Exact dimer ground states of a spin-(1, 1, ½, ½) chain with two dimers per cell

Each cell n ∈ ℤ has spins aₙ, bₙ, cₙ and dₙ of lengths 1, 1, ½ and ½ (ħ = 1), in that order. With Tₙ = aₙ + bₙ and Uₙ = cₙ + dₙ,

H = D + λV, D = Σₙ [0.5 Tₙ² + 0.5 Uₙ²], V = Σₙ [dₙ·Tₙ₊₁ − dₙ·Tₙ + 2 bₙ·Uₙ].

Singlets on these dimers have energy 0. Bracket the range −λ₋ ≤ λ ≤ λ₊ in which no state is lower.

Bounds are rounded outwards (lower ones down, upper ones up), but values after ≈ are rounded to the nearest. Percentages come from the printed bounds.

If C is a spin, or a sum of spins, outside a dimer of total spin T, and has length at most ℓ, then −r T²/2 ≤ C·T ≤ ℓ T²/2, with r = 1 for ℓ = ½ and ℓ + 1 otherwise, the triplet being the worst case. H ≥ 0 as long as each dimer's term in D pays for its terms in λV.

For λ > 0, the terms of V, grouped by dimer, obey dₙ₋₁·Tₙ − dₙ·Tₙ ≥ −(1 + 1/2) Tₙ²/2 and 2 bₙ·Uₙ ≥ −4 Uₙ²/2, so λ₊ ≥ 1/4. H is also the sum of the translates of

0.5 T₂² + 0.5 U₂² + λ[d₁·T₂ − d₂·T₂ + 2 b₂·U₂],

which on d₁…d₂ first turns negative at |λ| = 0.4615 for total spin ½, 0.5384 for 3/2 and 2.0000 for 5/2 (and no sooner for any other), so λ₊ ≥ 0.461.

Any state with ⟨λV⟩ < 0 wins once |λ| > ⟨D⟩/|⟨V⟩|. Trial states that gained little or nothing are left out. As a product state that repeats every two cells, couple a₁ + c₁ (spin 3/2) with b₁ to total spin ½, pointing up, so that ⟨a₁·b₁⟩ = −5/3, ⟨b₁·c₁⟩ = −5/6, ⟨aᶻ₁⟩ = 5/9, ⟨cᶻ₁⟩ = 5/18 and ⟨bᶻ₁⟩ = −1/3; likewise a₂ + c₂ with b₂, pointing down; point d₁ up and d₂ down. Per cell this has ⟨D⟩ = 11/9 and ⟨V⟩ = −20/9, so λ₊ ≤ 11/20 ≈ 0.5500. The best state of a finite run, with singlets elsewhere, gives λ₊ ≤ 0.5232 on a₁…d₁ (total spin 1), 0.5108 on c₁…d₂ (1), 0.4883 on a₁…d₂ (1) and 0.4854 on c₁…d₃ (1). Matrix-product states of bond dimension χ give λ₊ ≤ 1.4894/3.0746 ≤ 0.4845 (χ = 4), 1.3384/2.8623 ≤ 0.4676 (χ = 8) and 1.2721/2.7251 ≤ 0.4669 (χ = 16). Sharing each term among its copies in a cluster, equally or optimally, gives these lower bounds on λ₊:

best cluster tried of each length | equal shares | optimized | short of 0.4669 by | time
d₁…d₂ | 0.4614 | 0.4614 | 1.2% | 0.02 s
d₁…a₃ | 0.4614 | 0.4614 | 1.2% | 0.02 s
b₁…d₂ | 0.2499 | 0.4615 | 1.2% | 0.03 s
a₁…d₂ | 0.439 | 0.4626 | 0.92% | 0.1 s
d₁…d₃ | 0.4614 | 0.4650 | 0.41% | 0.6 s
d₁…a₄ | 0.4614 | 0.4650 | 0.41% | 6 s

So 0.465 ≤ λ₊ ≤ 0.4669. The lower bound comes from the row d₁…d₃, and the upper from the state with χ = 16, by separate certificates that are not printed.

For λ < 0, the terms of −V, grouped by dimer, obey dₙ·Tₙ − dₙ₋₁·Tₙ ≥ −(1 + 1/2) Tₙ²/2 and −2 bₙ·Uₙ ≥ −2 Uₙ²/2, so λ₋ ≥ 1/2. H is also the sum of the translates of

0.5 T₂² + 0.5 U₂² + λ[d₁·T₂ − d₂·T₂ + 2 b₂·U₂],

which on d₁…d₂ first turns negative at |λ| = 0.6603 for total spin ½, 0.5703 for 3/2, 0.9845 for 5/2 and 2.0000 for 7/2, so λ₋ ≥ 0.57.

As a product state that repeats every cell, couple b₁ + d₁ (spin 3/2) with a₁ to total spin ½, pointing up, so that ⟨a₁·b₁⟩ = −5/3, ⟨a₁·d₁⟩ = −5/6, ⟨bᶻ₁⟩ = 5/9, ⟨dᶻ₁⟩ = 5/18 and ⟨aᶻ₁⟩ = −1/3; point c₁ up. Per cell this has ⟨D⟩ = 11/9 and ⟨V⟩ = 158/81, so λ₋ ≤ 99/158 ≈ 0.6266. Finite runs give λ₋ ≤ 0.6112 on a₁…d₁ (total spin 1), 0.5982 on c₁…d₂ (1), 0.5832 on a₁…d₂ (1) and 0.5812 on c₁…d₃ (1). Matrix-product states give λ₋ ≤ 0.9051/1.5617 ≤ 0.5796 (χ = 8) and 0.9014/1.5581 ≤ 0.5786 (χ = 16). Clusters give these lower bounds on λ₋:

best cluster tried of each length | equal shares | optimized | short of 0.5786 by | time
d₁…d₂ | 0.5702 | 0.5702 | 1.5% | 0.02 s
d₁…a₃ | 0.5702 | 0.5702 | 1.5% | 0.03 s
d₁…b₃ | 0.480 | 0.5702 | 1.5% | 0.05 s
a₁…d₂ | 0.5459 | 0.5727 | 1.0% | 0.2 s
d₁…d₃ | 0.5702 | 0.5740 | 0.80% | 0.5 s
d₁…a₄ | 0.5702 | 0.5740 | 0.80% | 4 s

So 0.574 ≤ λ₋ ≤ 0.5786. The lower bound comes from the row d₁…d₃, and the upper from the state with χ = 16, by separate certificates that are not printed.